Certifying the spin gap of a C₁₄H₁₂ non-Kekulé diradical with two hexagons in the Hubbard model

The molecule is C₁₄H₁₂, with the SMILES [CH2]C(=C)c1cc([CH2])c2ccccc2c1. Its 14 carbons, numbered in that order, have one π orbital each, and the 15 bonds are 1–2–3, 4–5–6–7, 8–9–…–14, 2–4, 4–14, 6–8 and 8–13. The Hamiltonian is H = −t Σ hᵢⱼ + U Σ nᵢ↑nᵢ↓, where hᵢⱼ = Σσ (c†ᵢσ cⱼσ + h.c.) hops along a bond. Here t = 1 and U = 2, so energies are in units of t.

For 14 π electrons in this finite lattice model, E(M) is the lowest energy with Sᶻ = M, that is, with total spin at least M. Is the ground state a singlet, and by what margin?

Bounds are rounded outwards (lower ones down, upper ones up). Gaps and ratios come from the rounded numbers.

The Hückel levels are ±2.402, ±1.925, ±1.583, ±1.281, ±0.906, ±0.744 and 0 (twice), so 14 free electrons leave an open shell, with two in the two orbitals at 0. That level is spanned by |1⟩ − |3⟩ and 2|5⟩ − 3|7⟩ + |8⟩ − |10⟩ + |12⟩ − 2|14⟩, which share no atom. Atoms 1, 3, 4, 6, 9, 11 and 13 form one sublattice, against seven in the other, so Lieb's theorem gives S = 0, but not the size of the gap.

Free electrons have −17.68 at M = 0 and −17.68 at M = 1. With the interaction, matrix-product states of bond dimension 200 give E(0) ≤ −12.0618 and E(1) ≤ −12.0407.

The trial states suggest Δ = E(1) − E(0) ≈ 0.0211, but a positive lower bound on Δ needs a lower bound on E(1) above −12.0618. We minimize ⟨H⟩ over moments for which ⟨A†B⟩ is a positive semidefinite matrix, and verify the dual solution in interval arithmetic. The sector enters as ⟨A†Z⟩ = 0 for Z = Σnᵢ − 14 and, for M = 1, the total Sᶻ − 1. Moments are averaged over particle–hole conjugation and the symmetry (1↔3). Rung 0 draws A and B from 1, cᵢσ, nᵢ, nᵢ↑nᵢ↓, cᵢ↑cᵢ↓ and the spins Sᵢ, and each later rung adds a family, all together with adjoints, spin-rotated images and i ↔ j.

rung | added | moments | seconds | E(0) ≥ | E(1) ≥ | Δ ≥ | Δ ≤
0 | – | 371 and 657 | 0.4 | −17.6840 | −17.6840 | −5.6222 | 5.6433
1 | nᵢ↓cᵢ↑ on the 14 atoms | 486 and 893 | 0.6 | −12.8195 | −12.5759 | −0.5141 | 0.7788
2 | Sᶻᵢcⱼ↑ + S⁻ᵢcⱼ↓ on the 15 bonds | 960 and 1900 | 3.7 | −12.3848 | −12.2790 | −0.2172 | 0.3441
3 | Sᶻᵢcₖ↑ + S⁻ᵢcₖ↓ on the 21 pairs i, k two bonds apart | 2192 and 4477 | 35 | −12.2477 | −12.1959 | −0.1341 | 0.2070

No rung proves Δ > 0: the last leaves 0.1552 between the bounds on E(1), which is 7.4 times the expected gap. The differences of each rung's two lower bounds, 0.2436, 0.1058 and 0.0518 from rung 1 on, are only estimates. At rung 2, a rotation-invariant mixture with only ⟨S²⟩ ≥ 2 has 960 moments and gives E(1) ≥ −12.3848, a loss of 0.1058.

Some uncertified moments at rung 3, beside the symmetry-averaged trial states', are:

moment | M = 0, optimum | M = 0, trial | M = 1, optimum | M = 1, trial
⟨Sᶻ₁⟩ | 0.000 | −0.033 | 0.284 | 0.283
⟨Sᶻ₂⟩ | 0.000 | 0.008 | −0.059 | −0.061
⟨Sᶻ₄⟩ | 0.000 | −0.004 | −0.008 | −0.024
⟨Sᶻ₅⟩ | 0.000 | 0.016 | 0.104 | 0.122
⟨Sᶻ₆⟩ | 0.000 | −0.006 | −0.038 | −0.051
⟨Sᶻ₇⟩ | 0.000 | 0.035 | 0.277 | 0.306
⟨Sᶻ₈⟩ | 0.000 | 0.005 | 0.032 | 0.037
⟨Sᶻ₉⟩ | 0.000 | −0.003 | −0.007 | −0.020
⟨h₁₂⟩ | 1.208 | 1.212 | 1.208 | 1.221
⟨h₂₄⟩ | 0.720 | 0.707 | 0.706 | 0.670
⟨h₄₅⟩ | 1.175 | 1.148 | 1.151 | 1.150
⟨h₄,₁₄⟩ | 1.175 | 1.211 | 1.191 | 1.231
⟨h₅₆⟩ | 1.064 | 1.087 | 1.088 | 1.099
⟨h₆₇⟩ | 1.198 | 1.185 | 1.162 | 1.162
⟨h₆₈⟩ | 0.867 | 0.853 | 0.872 | 0.864
⟨h₈₉⟩ | 1.150 | 1.131 | 1.138 | 1.126